Stark shift of 3-bromo-1-butyne at 15 kV/cm

Treat 3-bromo-1-butyne (SMILES C#CC(C)Br) as a rigid rotor with principal axes a, b and c, ignoring nuclear spin. Its calculated dipole (B3LYP/def2-SVPD) is 1.68 D along the a axis, 1.08 D along the b axis and 0.36 D along the c axis. With no angular momentum about the field, a state is a function of the field's direction n = (x, y, z) in the frame (a, b, c). In GHz, with its rounded rotational constants, a coupling of 0.5034 per D·kV/cm and L = −i n×∇ on the unit sphere,

H = 5.21 L_x² + 2 L_y² + 1.51 L_z² − 12.7x − 8.2y − 2.7z.

Bound its lowest eigenvalue E, and how well 15 kV/cm orients the dipole. All claims are about this model, not about experiment.

Bounds, including derived ones and any figure marked "at least", are rounded outwards (lower ones down, upper ones up), and the field term's minimum is rounded down. Gaps and percentages come from the printed bounds.

The field term alone gives E ≥ −15.3565. To use the kinetic energy, take Barta's bound E ≥ min Hψ/ψ with ψ = exp(k·n). The linear part of this local energy is (3.51k_x − 12.7)x + (6.72k_y − 8.2)y + (7.21k_z − 2.7)z, and the rest is −5.21(n×k)_x² − 2(n×k)_y² − 1.51(n×k)_z². Cancelling the linear part, with k ≈ (3.62, 1.22, 0.374), proves E ≥ −34.5, worse than before. The better choice k = (1.35, 0.63, 0.202) has

Hψ/ψ ≈ −7.9615x − 3.9664y − 1.2436z − 0.6809x² + 2.5685xy + 1.0908xz − 2.9646y² + 1.326yz − 5.7128z².

Add 5.879(x² + y² + z² − 1), which is zero, and complete the squares:

5.198(x + 0.2471y + 0.1049z − 0.7658)² + 2.597(y + 0.2034z − 0.3849)² + 0.001471(z − 0.5235)² − 9.3127.

Done in exact fractions, this gives E ≥ −9.313.

From above, k = (1.7, 0.77, 0.24) has |⟨n⟩| = coth 2|k| − 1/(2|k|) = 0.735350, with |k| = 1.88162, and energy (0.735350/1.88162)(1.755·1.7² + 3.36·0.77² + 3.605·0.24² − 12.7·1.7 − 8.2·0.77 − 2.7·0.24). Hence E ≤ −8.316.

For a convergent ladder, keep the spherical harmonics up to J, and within the rest replace the field term by its minimum, about −15.3565. That lowers H and leaves only shell J + 1 coupled; higher shells lie above 1.51(J + 2)(J + 3) − 15.3565. At J = 0 the coupled levels solve E = −12.7²/[3(−11.85 − E)] − 8.2²/[3(−8.64 − E)] − 2.7²/[3(−8.15 − E)], and the bound is the least of all these.

J | lower | Ritz (upper) | gap/|E| | time
0 | −17 | 0 | 203% | 5 ms
1 | −11.1 | −6.9 | 50% | 6 ms
2 | −8.50 | −8.22 | 3.3% | 8 ms
3 | −8.3648 | −8.3563 | 0.10% | 7 ms
4 | −8.36202 | −8.36186 | 0.0019% | 9 ms
5 | −8.3619796 | −8.3619780 | 1.9×10⁻⁵% | 9 ms
6 | −8.3619793 | −8.3619792 | 1.2×10⁻⁶% | 10 ms

So the exponentials miss E by 11% from below and 0.55% from above, and the ladder passes them at J = 2 and J = 3. Second-order perturbation theory, −(12.7²/3.51 + 8.2²/6.72 + 2.7²/7.21)/3 = −19.0, is too low by at least 10. Harmonic libration about the field, with quanta 6.895 and 9.586, gives half their sum less 15.3565, or −7.116, too high by at least 1.2. Taken alone, the dipole along a gives [−6.9407, −6.9406], the dipole along b gives [−2.6481, −2.6480] and the dipole along c gives [−0.32672, −0.32671]; their sum is too low by at least 1.5.

E is concave in the field, and its slope against the relative field is −√(12.7² + 8.2² + 2.7²)⟨cos⟩, for the angle between dipole and field. At 14.85 and 15.15 kV/cm it is at least −8.24991 and −8.47426, against at most −8.36197 midway. So (−8.24991 + 8.36197)/0.01 ≤ √(12.7² + 8.2² + 2.7²)⟨cos⟩ ≤ (−8.36197 + 8.47426)/0.01, and for 3-bromo-1-butyne ⟨cos⟩ lies in [0.7297, 0.7313]. The last Ritz state has ⟨n⟩ = (0.666, 0.305, 0.095), uncertified, for a dipole along (0.827, 0.534, 0.176). The next eigenvalue of this H, 3.51 above E without a field, lies in [0.3201752, 0.3201756] by the last row's matrices, which is 8.68215 to 8.68216 above it.

Gaps and ratios use the printed bounds unless stated. Intermediate decimals and uncertified values are each rounded from full precision. The comparisons with E use the table's best bounds, which are tighter than the worked exponentials'.